Testing the harmonic approximation for a soft Coulomb potential in three dimensions

(a) A particle in three dimensions has H = −∇² + V with V = −4/√(1 + r²) − 4/(1 + r²)^(3/2) (ħ²/2m = 1). E₀ is its lowest energy. Let C be the estimate of E₀ from the harmonic approximation at the minimum of V. Prove or refute the claim E₀ ≥ C.
(b) As in (a), with V = −10/√(1 + r²) − 4/(1 + r²)^(3/2).
(c) As in (a), with V = −16/√(1 + r²) − 4/(1 + r²)^(3/2).

Bounds are rounded outwards (lower ones down, upper ones up), and in the proof C is rounded towards E₀. Gaps and percentages come from the rounded numbers as printed.

(a) The ground state has no node, so work among radial states. Here ∇²ψ = ψ″ + 2ψ′/r, with weight r². Put y = 1/√(1 + r²) ∈ (0, 1], so that y′ = −ry³, r² = 1/y² − 1 and V = −4y − 4y³.

V is least at r = 0, where V ≈ −8 + 8r², a 3-dimensional oscillator. So C = −8 + 3√8 = 6√2 − 8 > 0.48.

Take ψ = φ = y³, so that ψ′/φ = −3ry². Averaging over the normalized φ², ⟨yⁿ⁺²⟩/⟨yⁿ⟩ = (n + 3)/(n + 6) and ⟨y⟩ = 32/(15π) (a ratio of beta functions), so ⟨y⟩ = 32/(15π), ⟨y²⟩ = 1/2, ⟨y³⟩ = 128/(105π) and ⟨y⁴⟩ = 5/16. Then
  kinetic = ⟨9y² − 9y⁴⟩ = 9/2 − 45/16 = 27/16
  potential = ⟨−4y − 4y³⟩ = −128/(15π) − 512/(105π) = −1408/(105π)
and E₀ ≤ 27/16 − 1408/(105π) < −2.58. That is less than C, so the claim is false.

A valid lower bound. For real W(r), integrating ‖ψ′ + Wψ‖² by parts gives H = A†A + U, with A = d/dr + W and U = V + div W − W², where div W = W′ + 2W/r. As A†A ≥ 0, E₀ ≥ inf U, and a number lies under U if the difference can be written with no negative term. With W = ary, U = −a² + (2a − 4)y + a²y² + (a − 4)y³, and inf U is largest near a = 1.70. For W = 17ry/10,
  div W = 17y/5 + 17y³/10 and W² = 289/100 − 289y²/100
  U = −289/100 − 3y/5 + 289y²/100 − 23y³/10
  U + 44/15 = 13/300 − 3y/5 + 289y²/100 − 23y³/10 = (y − 1/8)²(463/200 − 23y/10) + 11/1536 + 47y/3200 ≥ 0
so E₀ ≥ −44/15 > −2.94.

So −2.94 ≤ E₀ ≤ −2.58, a gap of 13% of the binding energy. Numerically (uncertified) E₀ ≈ −2.730. On the same scale the lower bound misses it by 7.7%, and the upper by 5.5%. C ≈ 0.485 lies above the numerical E₀ by 118% of that scale.

(b) Put y = 1/√(1 + r²) ∈ (0, 1], so that y′ = −ry³, r² = 1/y² − 1 and V = −10y − 4y³.

V is least at r = 0, where V ≈ −14 + 11r², a 3-dimensional oscillator. So C = −14 + 3√11 > −4.051.

Take ψ = φ = y⁴, so that ψ′/φ = −4ry². Averaging over the normalized φ², ⟨yⁿ⁺²⟩/⟨yⁿ⟩ = (n + 5)/(n + 8) and ⟨y⟩ = 256/(105π) (a ratio of beta functions), so ⟨y⟩ = 256/(105π), ⟨y²⟩ = 5/8, ⟨y³⟩ = 512/(315π) and ⟨y⁴⟩ = 7/16. Then
  kinetic = ⟨16y² − 16y⁴⟩ = 10 − 7 = 3
  potential = ⟨−10y − 4y³⟩ = −512/(21π) − 2048/(315π) = −9728/(315π)
and E₀ ≤ 3 − 9728/(315π) < −6.830. That is less than C, so the claim is false.

A valid lower bound. With W = r(ay + by²), U = −a² + (−2ab + 2a − 10)y + (a² − b² + b)y² + (2ab + a − 4)y³ + (b² + 2b)y⁴, and inf U is largest near a = 2.42 and b = −0.107. For W = r(29y/12 − 5y²/48),
  div W = 29y/6 − 5y²/48 + 29y³/12 − 5y⁴/24 and W² = 841/144 − 145y/288 − 4477y²/768 + 145y³/288 − 25y⁴/2304
  U = −841/144 − 1343y/288 + 4397y²/768 − 601y³/288 − 455y⁴/2304
  U + 113/16 = (1 − y)[(y − 2/3)²(78023/214272 + 455y/2304) + (1083/496)(y − 715/1026)²] ≥ 0
so E₀ ≥ −113/16 > −7.063.

So −7.063 ≤ E₀ ≤ −6.830, a gap of 3.4% of the zero-point energy (6.95). Numerically (uncertified) E₀ ≈ −7.0505. On the same scale the lower bound misses it by 0.18%, and the upper by 3.2%. C ≈ −4.0501 lies above the numerical E₀ by 43% of that scale.

(c) Put y = 1/√(1 + r²) ∈ (0, 1], so that y′ = −ry³, r² = 1/y² − 1 and V = −16y − 4y³.

V is least at r = 0, where V ≈ −20 + 14r², a 3-dimensional oscillator. So C = −20 + 3√14 > −8.776.

Take ψ = φ = y⁴, so that ψ′/φ = −4ry². Averaging over the normalized φ², ⟨yⁿ⁺²⟩/⟨yⁿ⟩ = (n + 5)/(n + 8) and ⟨y⟩ = 256/(105π) (a ratio of beta functions), so ⟨y⟩ = 256/(105π), ⟨y²⟩ = 5/8, ⟨y³⟩ = 512/(315π) and ⟨y⁴⟩ = 7/16. Then
  kinetic = ⟨16y² − 16y⁴⟩ = 10 − 7 = 3
  potential = ⟨−16y − 4y³⟩ = −4096/(105π) − 2048/(315π) = −2048/(45π)
and E₀ ≤ 3 − 2048/(45π) < −11.486. That is less than C, so the claim is false.

A valid lower bound. With W = ary, U = −a² + (2a − 16)y + a²y² + (a − 4)y³, and inf U is largest near a = 2.82. For W = 14ry/5,
  div W = 28y/5 + 14y³/5 and W² = 196/25 − 196y²/25
  U = −196/25 − 52y/5 + 196y²/25 − 6y³/5
  U + 294/25 = 98/25 − 52y/5 + 196y²/25 − 6y³/5 = (y − 4/5)²(98/25 − 6y/5) + 2(y − 21/25)² ≥ 0
so E₀ ≥ −294/25 = −11.76.

So −11.760 ≤ E₀ ≤ −11.486, a gap of 3.3% of the zero-point energy (8.33). Numerically (uncertified) E₀ ≈ −11.6727. On the same scale the lower bound misses it by 1.0%, and the upper by 2.2%. C ≈ −8.7750 lies above the numerical E₀ by 35% of that scale.